Bounds on the lowest ²Σ⁺ and ⁴Σ⁺ levels of BLiH⁶⁺ (line, R = 1.5 bohr)

Three electrons move in the continuum around fixed nuclei: Li, B and H lie on a line in that order, with spacing R, where R = 1.5. In atomic units Ĥ = h₁ + h₂ + h₃ + 1/r₁₂ + 1/r₁₃ + 1/r₂₃, with h = −∇²/2 − 3/r_Li − 5/r_B − 1/r_H. Energies omit the nuclear repulsion, 5/1.5 + 15/1.5 + 3/3 ≈ 14.333. The point group is C∞v, of whose rotations about the z axis only multiples of 45° are used to sort the states. In each of the sectors ²Σ⁺ (totally symmetric) and ⁴Σ⁺, the levels are E₀ ≤ E₁ ≤ …, with each multiplet counted once. Enclose E₀.

Bounds are rounded outwards (lower ones and ρ down, upper ones up). Percentage gaps come from the printed numbers.

The simplest bound unites the centres. With the hydrogen-like g_A = −∇²/2 − 9/r_A, h = (1/3)g_Li + (5/9)g_B + (1/9)g_H, so dropping the repulsion and filling each g's shells gives at least −91.125 for doublets (1s² 2s) and −60.75 for quartets (1s 2s 2p). The states of h below −1.85 are counted by the eigenvalues above 1 of its Birman–Schwinger kernel. Expanding that in 1950 Sturmians, with a bound on the rest, shows that eigenvalue number 32 is at most 0.98, so there are only 31: 11×σ + 6×π + 3×δ + φ. Gaussian orbitals |i⟩ approximate those, and 4×σ + 2×π more allow for correlation. Bounds on their residuals prove h ≥ Σ eᵢ|i⟩⟨i| − 1.85(1 − P), where P projects on all 39. These are the main ones used below, with their radius about the centre of charge, their mean inverse distance from each kind of centre (which shows where they sit) and their e:

orbital | √⟨r²⟩ | ⟨1/r_Li⟩ | ⟨1/r_B⟩ | ⟨1/r_H⟩ | e
1σ | 0.476 | 0.67 | 5.00 | 0.66 | −15.184
2σ | 1.18 | 2.86 | 0.78 | 0.35 | −8.316
3σ | 1.16 | 0.94 | 1.28 | 0.84 | −5.619
1π | 1.04 | 0.68 | 1.30 | 0.57 | −5.608
4σ | 1.3 | 0.83 | 1.34 | 0.69 | −5.393
5σ | 1.9 | 0.70 | 0.67 | 0.76 | −3.768
6σ | 2.1 | 0.68 | 0.67 | 0.86 | −3.314
1δ | 1.7 | 0.55 | 0.69 | 0.45 | −3.308
1φ | 2.5 | 0.41 | 0.46 | 0.36 | −2.160

Without repulsion a configuration has its bare energy, the sum of its e. Bazley's projection restores part of the repulsion: by Cauchy–Schwarz, 1/r₁₂ is at least the operator that is (Q r₁₂ Q)⁻¹ on a set Q of orbital pairs and 0 elsewhere. One use of it is to split Ĥ into pairs, as half the sum of hᵢ + hⱼ + 2/rᵢⱼ. Each term is then above −22.065 (³Σ⁺) as a triplet and −25.176 (¹Σ⁺) as a singlet. That gives (3/4)(−22.065 − 25.176) ≥ −35.431 for doublets, which have on average 3/2 pairs of each kind, and (3/2)(−22.065) ≥ −33.098 for quartets, whose three pairs are all triplets. With the three projected repulsions kept together, a state with an electron outside P is only known to lie above the other two electrons' bound plus that electron's −1.85. That is a ceiling on the bounds, at −27.687 − 1.85 = −29.537 for doublets and −22.771 − 1.85 = −24.621 for quartets. With all pairs in Q, the sectors with the lowest bounds are:

sector | lowest configuration | bare | configurations | E₀ ≥
²Σ⁺ | (1σ)² 2σ | −15.184 − 15.184 − 8.316 = −38.684 | 2473 | −34.558
²Π | (1σ)² 1π | −15.184 − 15.184 − 5.608 = −35.976 | 3372 | −31.248
²Δ | (1σ)² 1δ | −15.184 − 15.184 − 3.308 = −33.676 | 2411 | −29.787
²Φ | (1σ)² 1φ | −15.184 − 15.184 − 2.160 = −32.528 | 1566 | ceiling
⁴Σ⁺ | 1σ 2σ 3σ | −15.184 − 8.316 − 5.619 = −29.119 | 1028 | −26.839
⁴Π | 1σ 2σ 1π | −15.184 − 8.316 − 5.608 = −29.108 | 1583 | −26.644
⁴Δ | 1σ 2σ 1δ | −15.184 − 8.316 − 3.308 = −26.808 | 1108 | −24.948
⁴Σ⁻ | 1σ (1π)² | −15.184 − 5.608 − 5.608 = −26.400 | 753 | ceiling
⁴Φ | 1σ 2σ 1φ | −15.184 − 8.316 − 2.160 = −25.660 | 715 | ceiling

The next bare energies in ²Σ⁺ are (1σ)² 3σ at −35.987, (1σ)² 4σ at −35.761 and (1σ)² 5σ at −34.136. The next bare energies in ⁴Σ⁺ are 1σ 2σ 4σ at −28.893, 1σ 2σ 5σ at −27.268 and 1σ 2σ 6σ at −26.814. With Q limited to pairs of the lowest orbitals (47 s in all), the ceiling and the first two levels' bounds are:

orbitals | ²Σ⁺ ceiling | E₀ ≥ | E₁ ≥ | ⁴Σ⁺ ceiling | E₀ ≥ | E₁ ≥
2 | −29.927 | −35.023 | −33.697 | −24.668 | −28.438 | −28.212
3 | −29.923 | −34.995 | −33.467 | −24.651 | −28.195 | −26.895
5 | −29.917 | −34.989 | −33.461 | −24.651 | −28.195 | −26.895
8 | −29.844 | −34.906 | −31.763 | −24.645 | −26.958 | −26.630
12 | −29.836 | −34.883 | −31.667 | −24.636 | −26.926 | −26.614
18 | −29.814 | −34.860 | −31.619 | −24.635 | −26.905 | −26.571
31 | −29.807 | −34.848 | −31.603 | −24.633 | −26.893 | −26.558
35 | −29.719 | −34.751 | −31.496 | −24.628 | −26.873 | −26.501
39 | −29.537 | −34.558 | −31.279 | −24.621 | −26.839 | −26.458

For a normalized ψ of K symmetrized correlated Gaussians, λ = ⟨Ĥ⟩ is an upper bound and r = (Ĥ − λ)ψ is the residual. If λ < ρ ≤ E₁, then (Ĥ − E₀)(Ĥ − ρ) ≥ 0, which gives Temple's E₀ ≥ λ − ‖r‖²/(ρ − λ). Even with half its kinetic energy, h is certified to stay above −32. So with T the electrons' kinetic energy and any s > 0, Ĥ + c ≥ (T + s)/2 for c = 96 + s/2. Dividing the product by Ĥ + c discounts the residual's short wavelengths, and gives the weighted bound E₀ ≥ λ − μ(ρ + c)/(ρ − λ) for a certified μ ≥ 2⟨r|(T + s)⁻¹|r⟩. Both norms are rounded up far enough to cover the rounding of λ.

²Σ⁺ has ρ = −31.28, s = 20 and c = 106:

K | λ | ‖r‖² | μ | Temple's bound | weighted bound | seconds
4 | −33.681 | 255 | 0.771 | −139.9 | −57.675 | 0.3
8 | −34.076 | 178 | 0.263 | −97.8 | −41.105 | 0.6
16 | −34.192 | 97.0 | 0.0579 | −67.6 | −35.678 | 1.4
32 | −34.219 | 52.7 | 0.0149 | −52.2 | −34.598 | 3.5
64 | −34.2252 | 24.3 | 0.00289 | −42.48 | −34.2986 | 12
128 | −34.2263 | 12.8 | 0.000583 | −38.58 | −34.2411 | 45
256 | −34.22658 | 6.50 | 0.000101 | −36.44 | −34.22915 | 180

In the last row ρ − λ = 2.94658, so the weighted bound subtracts 0.000101·74.72/2.94658 ≤ 0.00257.

⁴Σ⁺ has ρ = −26.458, s = 20 and c = 106:

K | λ | ‖r‖² | μ | Temple's bound | weighted bound | seconds
4 | −26.358 | 158 | 0.482 | no bound | no bound | 0.3
8 | −26.573 | 108 | 0.181 | −965.8 | −151.766 | 0.7
16 | −26.705 | 94.7 | 0.119 | −410.2 | −65.027 | 1.5
32 | −26.763 | 56.2 | 0.0433 | −211.1 | −38.056 | 4.2
64 | −26.782 | 28.8 | 0.0107 | −115.7 | −29.409 | 12
128 | −26.787 | 14.8 | 0.00263 | −71.8 | −27.423 | 42
256 | −26.788 | 9.20 | 0.000489 | −54.7 | −26.906 | 170

In the last row ρ − λ = 0.330, so the weighted bound subtracts 0.000489·79.542/0.330 ≤ 0.118.

Here are the lower bounds together. In brackets is each one's gap to the best upper bound, relative to the ionization energy (the ion's ground energy, from a separate trial function, less this level's upper bound: −27.376 + 34.226 = 6.850 for ²Σ⁺) and the mean electron repulsion (2.098 for ⁴Σ⁺).

method | ²Σ⁺ | ⁴Σ⁺
united centres | −91.125 (831%) | −60.75 (1619%)
bare | −38.684 (65%) | −29.119 (111%)
pairs | −35.431 (18%) | −33.098 (301%)
Bazley, 39 orbitals | −34.558 (4.8%) | −26.839 (2.4%)
Temple | −36.44 (32%) | −54.7 (1330%)
weighted | −34.22915 (0.038%) | −26.906 (5.6%)
E₀ ∈ | [−34.22915, −34.22658] | [−26.839, −26.788]

⁴Σ⁺ − ²Σ⁺ is in [7.38758, 7.44115], and the first row whose bound on ⁴Σ⁺ proves that order is "bare". Adding at least 14.333 for the centres puts ²Σ⁺ above −19.897, at least 6.575 above separated ground-state B³⁺ + Li²⁺ + H⁺ (at most −(5 − 5/16)² − 9/2 ≤ −26.472, by a screened 1s² trial function). Adding at least 14.333 for the centres puts ⁴Σ⁺ above −12.506, at least 4.994 above separated ground-state B⁴⁺ + Li²⁺ + H (−25/2 − 9/2 − 1/2 = −17.5). The lowest doublet is ²Σ⁺, as the same methods give ²Π ≥ −31.248, ²Δ ≥ −29.787 and at least −29.537 in every other sector. The lowest quartet is ⁴Σ⁺, as the same methods give ⁴Π ≥ −26.644, ⁴Δ ≥ −24.948 and at least −24.621 in every other sector. The last trial functions have these means, which are not bounds (Σ runs over the electrons or their pairs, and equivalent centres are averaged):

state | kinetic energy | r₁₂ | Σ1/rᵢⱼ | Σ1/r_Li | Σ1/r_B | Σ1/r_H
²Σ⁺ | 26.622 | 1.19 | 4.218 | 4.321 | 10.086 | 1.673
⁴Σ⁺ | 19.480 | 1.74 | 2.098 | 4.060 | 6.799 | 2.192